Raising a lower bound with many small moment matrices: one N–O π bond and one lone pair of nitrous acid

Nitrous acid (HNO₂, SMILES ON=O, with its heavy atoms numbered from the left). Bond lengths in Å: N–O3 1.19. We keep 4 electrons in 3 atom-centred combinations of RHF/def2-SVP orbitals, and freeze the other 20. They are 1 = sp(N), 2 = p(N), 3 = p(O3).

Let a_p and b_p remove an up and a down electron from orbital p, and E_pq = a_p†a_q + b_p†b_q. Then H = Σ h_pq E_pq + ½ Σ (pq|rs) (E_pq E_rs − δ_qr E_ps) is defined by these rounded integrals, with h_pq = h_qp and (pq|rs) = (qp|rs) = (rs|pq). Any others are set to zero. That can drop small repulsion integrals, apart from their mean field, which we add to h. With that and the rounding, this H is only a model of the active space. Energies are in millihartree.
h11 = −2377, h22 = −2118, h33 = −1818, h23 = −166
(11|11) = 810, (11|22) = 661, (11|33) = 339, (22|22) = 732, (22|33) = 388, (33|33) = 792
(12|12) = 89, (13|13) = 2, (23|23) = 6
(11|23) = −12, (22|23) = −5
(12|13) = −7

E₀ is the lowest energy of this finite-basis H for 4 electrons with total spin 0. ⟨H⟩ is linear in the moments γ_pq = ⟨E_pq⟩ and Γ(pq|rs) = ⟨E_pq E_rs⟩ − δ_qr γ_ps, the spin-free one- and two-electron reduced density matrices (RDMs). As H is real, we can take the state to be real, with γ_pq = γ_qp and Γ(pq|rs) = Γ(rs|pq) = Γ(qp|sr). Minimizing ⟨H⟩ over all values of the moments that meet a chosen set of necessary conditions is a semidefinite program, and gives a lower bound (the variational 2-RDM method, or bootstrap).

Our operators are the excitations E_pq, the triplet excitations M_pq = √6 b_p†a_q, the singlet pairs S_pq = b_q a_p + b_p a_q, the triplet pairs T_pq = √6 a_q a_p, the hole pairs S† and T†, and c_p = √2 a_p and c†. The square roots only clear fractions. Averaging a state over all directions of its spin leaves γ and Γ unchanged, so we always do so, for trial states too. Then γ and Γ determine the averages of our operators' products. Normal ordering gives
⟨E_pq†E_rs⟩ = δ_pr γ_qs + Γ(qp|rs)
⟨M_pq†M_rs⟩ = 3δ_pr γ_qs − Γ(qp|rs) − 2Γ(qs|rp)
⟨S_pq†S_rs⟩ = Γ(pr|qs) + Γ(ps|qr)
For holes, add 2δ_pq w_rs + 2δ_rs w_pq − δ_ps w_rq − δ_rq w_ps to each Γ(pq|rs), where w = δ − γ.

The N-representability conditions that we impose are:
- Sum rules, two for the number of electrons and one for the total spin: R = Σ γ_pp − 4, R_pq = Σ_r Γ(pq|rr) − 3γ_pq and V_pq = Σ_r Γ(pr|rq) are zero.
- Box bounds: 0 ≤ γ_pp ≤ 2, 0 ≤ Γ(pp|qq) ≤ 4, and any other γ is within ±1 and Γ within ±2.
- ⟨A†A⟩ ≥ 0 for each single operator A above.
- The square O†O has ⟨O†O⟩ ≥ 0 for every real combination O of the operators in a chosen basis, so that their moment matrix ⟨A†B⟩ is positive semidefinite. It has a block for each type of operator, and the constant 1 counts as type E. Complete blocks give the P (S, T), Q (S†, T†) and G (E, M) conditions. With only two holes, Q alone would already be exact.

This H is small enough to diagonalize, so we do that first. To make a trial state, we take the main kets of the exact lowest state, and optimize and round their amplitudes. This trial state, which we don't normalize, gives an upper bound. In its kets, pq creates the singlet pair a_p†b_q† + a_q†b_p†, and pp creates a_p†b_p†.
ψ = 50|11 23⟩ + 47|11 33⟩ + 22|11 22⟩ − 5|22 33⟩
Its energy is U ≈ −5831.676, and its correlation energy, counted from the determinant of its most occupied natural orbitals, is 39. The orbitals hold 1.99, 0.78 and 1.23 electrons. By the gap we mean U minus the lower bound, and by a gain or loss a rise or fall of the lower bound. We also solve with complete blocks beforehand, and use that bound and E₀ to judge our progress and decide when to stop.

We start with an empty basis. The bound is then −6185.

Small matrices are cheaper than large ones, so instead of enlarging that basis we now choose small sets of operators of one type, and require each set's own moment matrix to be positive semidefinite. Sets may overlap. A step can start a new set, extend one, or merge two, and its cost is the number of new entries below the diagonal. At each step we look for moves that would rule out the current minimizer, and shortlist them by cheap estimates that use ψ. We try each candidate by solving again, and keep the one that gains most for its cost. Those that we show or work through are picked afterwards: the best of each sort of move, and a random sample of the others. Choices are made before rounding, and ties or very near ties are broken arbitrarily. Gains, losses and computed bounds follow from the rounded gaps, so a very small gain or loss shows as zero. Moments, matrix entries, weights and other diagnostics are each rounded from unrounded values, so they can disagree in the last digits, or show as zero when small. Numbers are computed in floating point unless they are called proved. Proved bounds are rounded outwards, and the windows between them come from the printed numbers, as do percentages. By the minimizer we mean the optimal moments, taken near their analytic centre if they aren't unique.

Step 1. The gap is 353. We try 21 candidates, and show 6.
The off-diagonal moments that lower the minimizer's energy most, relative to ψ, are Γ(12|12) = −2 (−0.06 in ψ; coefficient 89 in ⟨H⟩, counting every term with this moment), γ23 = 1 (0.89 in ψ; coefficient −332 in ⟨H⟩), Γ(12|13) = 2 (0.06 in ψ; coefficient −14 in ⟨H⟩) and Γ(12|21) = −1 (−0.77 in ψ; coefficient 89 in ⟨H⟩).
candidate | a violated O | ⟨O†O⟩ | in ψ | cost | gain
start {E12, E21} | E12 + 0.8 E21 | −2.6 | 0.69 | 1 | 168
start {E22, E23} | E22 − 0.8 E23 | −2.5 | 0.22 | 1 | 16
start {M12, M21} | M12 − 0.8 M21 | −7.7 | 2.1 | 1 | 169
start {M13, M31} | M13 − 0.8 M31 | −7.7 | 1.4 | 1 | 4
start {S11†, S22†} | S11† + S22† | −8.0 | 0.91 | 1 | 178
start {S11†, S33†} | S11† + S33† | −8.0 | 0.15 | 1 | 4
We start {S11†, S22†}.

The dual solution is a certificate: it writes ⟨H⟩ as the bound plus nonnegative terms, such as weighted squares. A term's slack is its value in ψ, so the slacks add up to the gap and show where the bound, or ψ, falls short. In a tight certificate, an operator's square can therefore have a large weight only if the operator nearly annihilates ψ. A certificate's split into squares isn't unique, so squares that we quote in different places can come from different splits.

Step 2. The gap is 175.3. We try 20 candidates, and show 7.
Terms with most slack, taking at most one from each block: the square of S33† with weight 126 has 32; 290(1 − γ23) has 31; 14(2 − Γ(12|13)) has 27.
Off the diagonal, the energy is lowered most by γ23 = 1 (0.89 in ψ; coefficient −332 in ⟨H⟩), Γ(12|13) = 2 (0.06 in ψ; coefficient −14 in ⟨H⟩) and Γ(12|21) = −1 (−0.77 in ψ; coefficient 89 in ⟨H⟩).
candidate | a violated O | ⟨O†O⟩ | in ψ | cost | gain
add S23† to {S11†, S22†} | S11† − 0.8 S23† | −5.1 | 0.63 | 2 | 37.6
start {E22, E23, E33} | E22 − 0.9 E23 − 0.6 E33 | −4.7 | 0.82 | 3 | 19.8
start {M13, M21} | M13 + 0.8 M21 | −7.7 | 2.1 | 1 | 27.8
start {M23, M32} | M23 − M32 | −12 | 3.7 | 1 | 12.0
start {M32, M33} | M32 − 0.8 M33 | −7.7 | 0.25 | 1 | 19.9
start {S22, S23} | S22 − 0.8 S23 | −5.1 | 0.19 | 1 | 19.8
start {S22†, S33†} | S22† + S33† | −8.0 | 2.5 | 1 | 12.0
We start {M13, M21}.

Step 3. The gap is 147.5. We try 20 candidates, and show 5.
Slack in each block or other part of the certificate, leaving out any that rounds to zero: box bounds 74, single operators 37, M 2, S† 35.
The minimizer has Γ(22|23) = 2 (0.29 in ψ; coefficient −10 in ⟨H⟩), γ22 = 1.00, γ23 = 1, γ33 = 1.00, Γ(22|22) = 0.00, Γ(22|33) = 1.00 and Γ(23|32) = 1.00. For O = S22† − 0.6 S23†,
⟨O†O⟩ = [4 − 4γ22 + 2Γ(22|22)] + 0.36[2 − γ22 − γ33 + Γ(22|33) + Γ(23|32)] − 1.2[2Γ(22|23) − 2γ23] = 0.00 + 0.72 − 2.40 = −1.68, against 3.1 in ψ.
candidate | a violated O | ⟨O†O⟩ | in ψ | cost | gain
add S23† to {S11†, S22†} | S22† − 0.6 S23† | −1.7 | 3.1 | 2 | 9.8
add S33† to {S11†, S22†} | S22† + S33† | −8.0 | 2.5 | 2 | 16.0
start {E22, E23, E33} | E22 − 0.9 E23 − 0.6 E33 | −4.7 | 0.82 | 3 | 19.8
start {S11, S22, S33} | S33 + 0.8 S22 + 0.4 S11 | −9.0 | 2.7 | 3 | 16.0
start {S23†, S33†} | S33† + 0.8 S23† | −5.1 | 0.17 | 1 | 20.0
We start {S23†, S33†}.

Step 4. The gap is 127.5. We try 20 candidates, and show 7.
Off the diagonal, the energy is lowered most by γ23 = 1 (0.89 in ψ; coefficient −332 in ⟨H⟩), Γ(12|21) = −1.00 (−0.77 in ψ; coefficient 89 in ⟨H⟩) and Γ(23|23) = −2 (0.27 in ψ; coefficient 6 in ⟨H⟩).
candidate | a violated O | ⟨O†O⟩ | in ψ | cost | gain
merge {S11†, S22†} and {S23†, S33†} | S22† + 0.9 S33† + 0.3 S23† | −8.2 | 1.4 | 4 | 39.7
add S22† to {S23†, S33†} | S22† + S33† | −8.0 | 2.5 | 2 | 35.7
start {E13, E31} | E13 + 0.8 E31 | −2.6 | 0.46 | 1 | 3.9
start {M23, M32} | M23 − M32 | −12 | 3.7 | 1 | 12.0
start {M23, M33} | M23 + 0.6 M33 | −2.5 | 0.22 | 1 | 103.2
start {S23, S33} | S33 − 0.6 S23 | −1.6 | 0.17 | 1 | 99.9
start {S11†, S33†} | S11† + S33† | −8.0 | 0.15 | 1 | 4.0
We start {M23, M33}.

Step 5. The gap is 24.31. We try 18 candidates, and show 8.
Slack by part: box bounds 23.5, M 0.4, S† 0.4.
Terms with most slack: 6.0(2 + Γ(23|23)) has 14; 28(2 − Γ(11|23)) has 6; 2.0(2 + Γ(13|13)) has 3.9.
candidate | a violated O | ⟨O†O⟩ | in ψ | cost | gain
merge {S11†, S22†} and {S23†, S33†} | S11† + S33† + 0.1 S23† | −7.8 | 0.07 | 4 | 24.30
add S22† to {S23†, S33†} | S33† + 0.9 S22† | −6.1 | 2.1 | 2 | 20.02
start {E13, E31} | E13 + 0.8 E31 | −2.7 | 0.46 | 1 | 3.85
start {M13, M31} | M13 − 0.8 M31 | −8.1 | 1.4 | 1 | 3.85
start {M23, M32} | M32 − 0.9 M23 | −9.1 | 3.2 | 1 | 10.53
start {S12, S13} | S12 − 0.8 S13 | −0.65 | 0.12 | 1 | 5.32
start {S22, S33} | S22 + 0.9 S33 | −6.1 | 2.2 | 1 | 10.47
start {S12†, S13†} | S12† − S13† | −1.0 | 0 | 1 | 6.42
We start {M23, M32}.

Step 6. The gap is 13.78. We try 20 candidates, and show 5.
Terms with most slack: 28(2 − Γ(11|23)) has 5.9; 2.0(2 + Γ(13|13)) has 3.9; the square of M32 − 0.44 M23 with weight 2.3 has 3.2.
candidate | a violated O | ⟨O†O⟩ | in ψ | cost | gain
merge {S11†, S22†} and {S23†, S33†} | S11† + S33† + 0.1 S23† | −7.8 | 0.07 | 4 | 13.77
add M31 to {M13, M21} | M13 − 0.8 M31 | −8.1 | 1.4 | 2 | 7.92
start {E13, E31} | E13 + 0.8 E31 | −2.7 | 0.46 | 1 | 3.85
start {M21, M31} | M31 + 0.8 M21 | −0.73 | 0.37 | 1 | 4.07
start {M22, M23} | M23 − 0.9 M22 | −1.3 | <0.01 | 1 | 6.26
We start {M22, M23}.

Step 7. The gap is 7.52. We try 18 candidates, and show 7.
Terms with most slack: 2.0(2 + Γ(13|13)) has 3.9; the square of M32 − 0.47 M23 with weight 2.1 has 3.2.
Off the diagonal, the energy is lowered most by Γ(13|13) = −2 (−0.03 in ψ; coefficient 2 in ⟨H⟩), Γ(23|23) = −0.27 (0.27 in ψ; coefficient 6 in ⟨H⟩) and γ23 = 0.898 (0.894 in ψ; coefficient −332 in ⟨H⟩).
The minimizer has Γ(13|13) = −2 (−0.03 in ψ; coefficient 2 in ⟨H⟩), γ11 = 1.99, γ33 = 1.23 and Γ(13|31) = −1.22. For O = E13 + 0.8 E31,
⟨O†O⟩ = [γ33 + Γ(13|31)] + 0.64[γ11 + Γ(13|31)] + 1.6Γ(13|13) = 0.01 + 0.49 − 3.20 = −2.70, against 0.46 in ψ.
candidate | a violated O | ⟨O†O⟩ | in ψ | cost | gain
merge {M23, M33} and {M23, M32} | M32 − 0.8 M23 − 0.8 M33 | −2.3 | 0.30 | 1 | 3.23
merge {S11†, S22†} and {S23†, S33†} | S11† + S33† + 0.1 S23† | −7.8 | 0.07 | 4 | 7.51
add S33† to {S11†, S22†} | S11† + S33† | −7.7 | 0.15 | 2 | 4.06
add S11† to {S23†, S33†} | S11† + S33† | −7.7 | 0.15 | 2 | 4.28
add S22† to {S23†, S33†} | S33† + 0.8 S22† + 0.8 S23† | −1.5 | 0.20 | 2 | 3.23
start {E13, E31} | E13 + 0.8 E31 | −2.7 | 0.46 | 1 | 3.86
start {S11†, S33†} | S11† + S33† | −7.7 | 0.15 | 1 | 3.94
We start {S11†, S33†}.

Step 8. The gap is 3.58. We try 18 candidates, and show 8.
Slack by part: M 3.56, S† 0.02.
candidate | a violated O | ⟨O†O⟩ | in ψ | cost | gain
merge {M23, M33} and {M23, M32} | M32 − 0.8 M23 − 0.8 M33 | −2.3 | 0.30 | 1 | 3.24
merge {M23, M32} and {M22, M23} | M32 + 0.8 M22 − 0.8 M23 | −2.3 | 0.30 | 1 | 3.24
merge {S11†, S22†} and {S23†, S33†} | S33† + 0.8 S22† + 0.8 S23† | −1.5 | 0.20 | 4 | 3.57
merge {S11†, S22†} and {S11†, S33†} | S11† + 0.9 S33† + 0.5 S22† | −0.21 | 0.76 | 1 | 0.12
add M32 to {M23, M33} | M32 − 0.8 M23 − 0.8 M33 | −2.3 | 0.30 | 2 | 3.24
add S22† to {S23†, S33†} | S33† + 0.8 S22† + 0.8 S23† | −1.5 | 0.20 | 2 | 3.24
add S22† to {S11†, S33†} | S11† + 0.9 S33† + 0.5 S22† | −0.21 | 0.76 | 2 | 0.12
start {S22, S23, S33} | S22 − 0.8 S23 + 0.8 S33 | −1.5 | 0.22 | 3 | 3.18
We merge {M23, M33} and {M23, M32}.

Step 9. The gap is 0.344. We try 13 candidates, and show 7.
Slack by part: M 0.340, S† 0.004.
Terms with most slack: the square of M13 + 0.07 M21 with weight 32 has 0.34.
The minimizer has Γ(12|13) = 0.090 (0.065 in ψ; coefficient −14 in ⟨H⟩), γ11 = 1.993, γ22 = 0.777, Γ(12|12) = −0.062, Γ(12|21) = −0.770, Γ(12|31) = −0.89 and Γ(13|31) = −1.22. For O = E12 − 0.3 E31 − 0.2 E21,
⟨O†O⟩ = [γ22 + Γ(12|21)] + 0.09[γ11 + Γ(13|31)] + 0.04[γ11 + Γ(12|21)] − 0.6Γ(12|13) − 0.4Γ(12|12) + 0.12Γ(12|31) = 0.0070 + 0.0696 + 0.0489 − 0.0540 + 0.0248 − 0.1068 = −0.0105, against 0.0031 in ψ.
candidate | a violated O | ⟨O†O⟩ | in ψ | cost | gain
merge {S11†, S22†} and {S23†, S33†} | S11† − 0.7 S33† − 0.4 S23† | −0.039 | 0.0001 | 4 | 0.335
merge {S23†, S33†} and {S11†, S33†} | S11† − 0.7 S33† − 0.4 S23† | −0.039 | 0.0001 | 1 | 0.335
add M12 to {M13, M21} | M13 − 0.7 M12 + 0.1 M21 | −0.014 | 0.0011 | 2 | 0.335
add M31 to {M13, M21} | M13 + 0.3 M21 + 0.3 M31 | −0.035 | 0.010 | 2 | 0.335
add S23† to {S11†, S22†} | S11† − 0.7 S23† − 0.6 S22† | −0.068 | 0.0017 | 2 | 0.335
start {E12, E21, E31} | E12 − 0.3 E31 − 0.2 E21 | −0.011 | 0.0031 | 3 | 0.335
start {S11†, S23†} | S11† − 0.1 S23† | −0.010 | 0 | 1 | 0.335
We merge {S23†, S33†} and {S11†, S33†}.

We stop here, because little is left to gain in this way. We end with 5 sets and 9 entries, for which the bound is −5831.685 and the gap is 0.009:
set | loss if removed
M13, M21 | 0.000
M22, M23 | 6.57
M23, M32, M33 | 99.9
S11†, S22† | 175.0
S11†, S23†, S33† | 38.4
Merging all the sets of each type would take 21 entries and leave a gap of 0.009.

Completing every block, which gives all of P, Q and G, would leave a gap of 0.009. Adding the T1 and T2 conditions as well, ⟨O†O + OO†⟩ ≥ 0 for every cubic O, would leave 0.009.

For a proof in whole numbers, we take the conditions that we chose, and leave out operators or split blocks wherever that loses little. We then search for whole numbers near their sum-of-squares certificate for 20⟨H⟩, by lattice reduction and simulated annealing, having found nothing good enough for 10⟨H⟩. Each Gram matrix Z below is given by its lower triangle. It is positive semidefinite, since in Gaussian elimination every pivot is positive, and so Σ Z_AB ⟨A†B⟩ ≥ 0.

M23: 103
M22: −93 84
Pivots: 103, 0.03

M32: 1773
M33: −785 1402
M23: −20 1126 1184
Pivots: 1773, 1054, 0.19

S11†: 4247
S22†: 445 47
Pivots: 4247, 0.37

S33†: 1588
S11†: 10 868
S23†: 701 −70 316
Pivots: 1588, 868, 0.17

Single squares, with |O|² = O†O: 4826|S12†|²
Sum rules: −19834 R + 805 R11 + 7589 R22 − 478 R23 + 5975 R33 − 2935 V11 − 111 V22 − 280 V23 + 2975 V33
Subtract the averages of all these from 20⟨H⟩. For example, these coefficients of 20⟨H⟩ split as follows:
γ23: −6640 = −5268 (M) − 2804 (S†) + 1434 (sum rules) − 2 (remainder)
Γ(11|23): −480 = −478 (sum rules) − 2 (remainder)
Γ(12|12): 1780 = 1780 (S†)
Γ(12|21): 1780 = 4826 (single squares) − 3046 (sum rules)
Γ(12|31): −280 = −280 (sum rules)
Γ(13|31): 40 = 40 (sum rules)
Γ(22|23): −200 = 558 (M) − 758 (sum rules)
Γ(23|23): 120 = 120 (M)
Γ(23|32): 120 = −3060 (M) + 316 (S†) + 2864 (sum rules)
The remainder is −116620 − 5γ11 − 2γ23 − 2Γ(11|23), which by the box bounds is at least −116636.
So E₀ ≥ −116636/20. The computed bound was −5831.685, so this shorter proof gives up 0.115.

With the trial state, we have proved −5831.800 ≤ E₀ ≤ −5831.675, a window of 0.125, or 0.32% of ψ's correlation energy. Our earlier diagonalization gave E₀ ≈ −5831.685, so the lower bound is off by 0.115 and the upper by 0.010.